Delsarte–Yudin bounds for 52 particles on the sphere S³ with the soft-core repulsion 1/(1 + r³)

N = 52 classical particles lie on the unit sphere in ℝ⁴, and r is the chord between two. The energy E sums 1/(1 + r³) over all 1326 pairs, and E₀ is its minimum. Particles may coincide.

Bounds are rounded outwards (lower ones down, upper ones up). Gaps and the slack on the trial come from the printed bounds, and shares of the slack are rounded so that they add up.

Write 1/(1 + r³) as f(t), with t = x·y = 1 − r²/2. The zonal polynomials of S³ are P₁ = t, P₂ = (4t² − 1)/3, P₃ = 2t³ − t, P₄ = (16t⁴ − 12t² + 1)/5, P₅ = (16t⁵ − 16t³ + 3t)/3, … By the addition theorem, each structure factor S_k = 1 + (1/26) Σ_pairs P_k(t) is a sum of squares. For h = Σ c_k P_k,
E = 1352 c₀ − 26 h(1) + Σ_pairs (f − h) + 26 Σ_(k≥1) c_k S_k,
so E₀ ≥ 1352 c₀ − 26 h(1) if h ≤ f and c₁, c₂, … ≥ 0. Numerically f = 0.336 + 0.387 P₁ + 0.236 P₂ + 0.0917 P₃ + 0.0123 P₄ − 0.0156 P₅ − 0.0182 P₆ − 0.0129 P₇ + … The negative P₅ term rules out h = f.

Linear programs find h, and interval arithmetic proves h ≤ f. The dual optimum (uncertified) gives a particle w partners at each contact point t, and its first negative S_k shows the least degree worth trying next.
degree | t (w) with w ≥ 0.01 | f(t) | lower bound | next S_k ≤ −0.002 (k ≤ 20) | seconds
1 | −0.02 (51) | 0.256 | 338.9 | S₂ = −16 | 0.05
2 | −1 (10), 0.22 (41) | 0.111, 0.339 | 390.3 | S₃ = −17 | 0.06
3 | −0.562 (21.9), 0.352 (27.4), 1 (1.7) | 0.153, 0.404, 1 | 418.89 | S₄ = −3.8 | 0.04
4 | −0.608 (19.2), 0.274 (29.1), 1 (2.7) | 0.148, 0.364, 1 | 419.328 | S₇ = −1.9 | 0.05
7 | −0.663 (12.9), −0.403 (7.9), 0.298 (27.6), 1 (2.6) | 0.142, 0.175, 0.375, 1 | 419.576 | – | 0.06

The best of 300 descents puts the particles on 15 sites, to within r = 0.02: 7 sites holding 4 and 8 sites holding 3. Between sites t runs from −0.781 to 0.426. Its S_k start 0.0017, 0.0015, 0.0060, 0.66, 9.2, 5.1, 0.93. Its verified energy gives 419.576 ≤ E₀ ≤ 420.198. Random positions average 445.04, so the correlation energy (the amount that the upper bound saves) is 24.84. Relative to the correlation energy, the gap is 327% at degree 1, 120% at 2, 5.3% at 3, 3.5% at 4 and 2.5% at 7.

A short certificate is exactly
h = 0.32955 + 0.3707 P₁ + 0.2117 P₂ + 0.0763 P₃ + 0.0061 P₄ + 0.0056 P₇,
with h ≤ f proved on 23 subintervals. It has h(1) = 0.99995 against f(1) = 1, so E₀ ≥ 419.552. Its slack on the trial is 0.646. From unrounded values, the S_k supply 42.9% of that, including S₁ (2.5%), S₄ (16.3%) and S₇ (21.0%). The table shares out the rest, assigning the trial's pairs to the nearest local minimum of f − h.
t | P₁, P₂, P₃, P₄, P₇ | f | h | pairs | share of slack
−0.659 | −0.659, 0.246, 0.087, −0.239, −0.084 | 0.14197 | 0.14196 | 330 | 4.8%
−0.409 | −0.409, −0.11, 0.272, −0.112, −0.031 | 0.17450 | 0.17449 | 166 | 0.6%
0.298 | 0.298, −0.215, −0.245, 0.012, −0.086 | 0.37543 | 0.37541 | 764 | 51.2%
1 | 1, 1, 1, 1, 1 | 1.00000 | 0.99995 | 66 | 0.5%

The same h gives E₀ ≥ 0.164775N² − 0.499975N for every N.
N | lower | trial's sites × occupancy | upper
50 | 386.938 | 5×4 + 10×3 | 387.591
51 | 403.081 | 6×4 + 9×3 | 403.755
52 | 419.552 | 7×4 + 8×3 | 420.198
53 | 436.354 | 8×4 + 7×3 | 437.043
54 | 453.485 | 9×4 + 6×3 | 454.171

Must particles come close? If all pairs have r ≥ r₀, h ≤ f is only needed there, and degree 20 gives E ≥ 419.692 for r₀ = 0.05, E ≥ 420.008 for r₀ = 0.1 and E ≥ 421.156 for r₀ = 0.2. The last exceeds the upper bound, so every ground state has a pair with r < 0.2.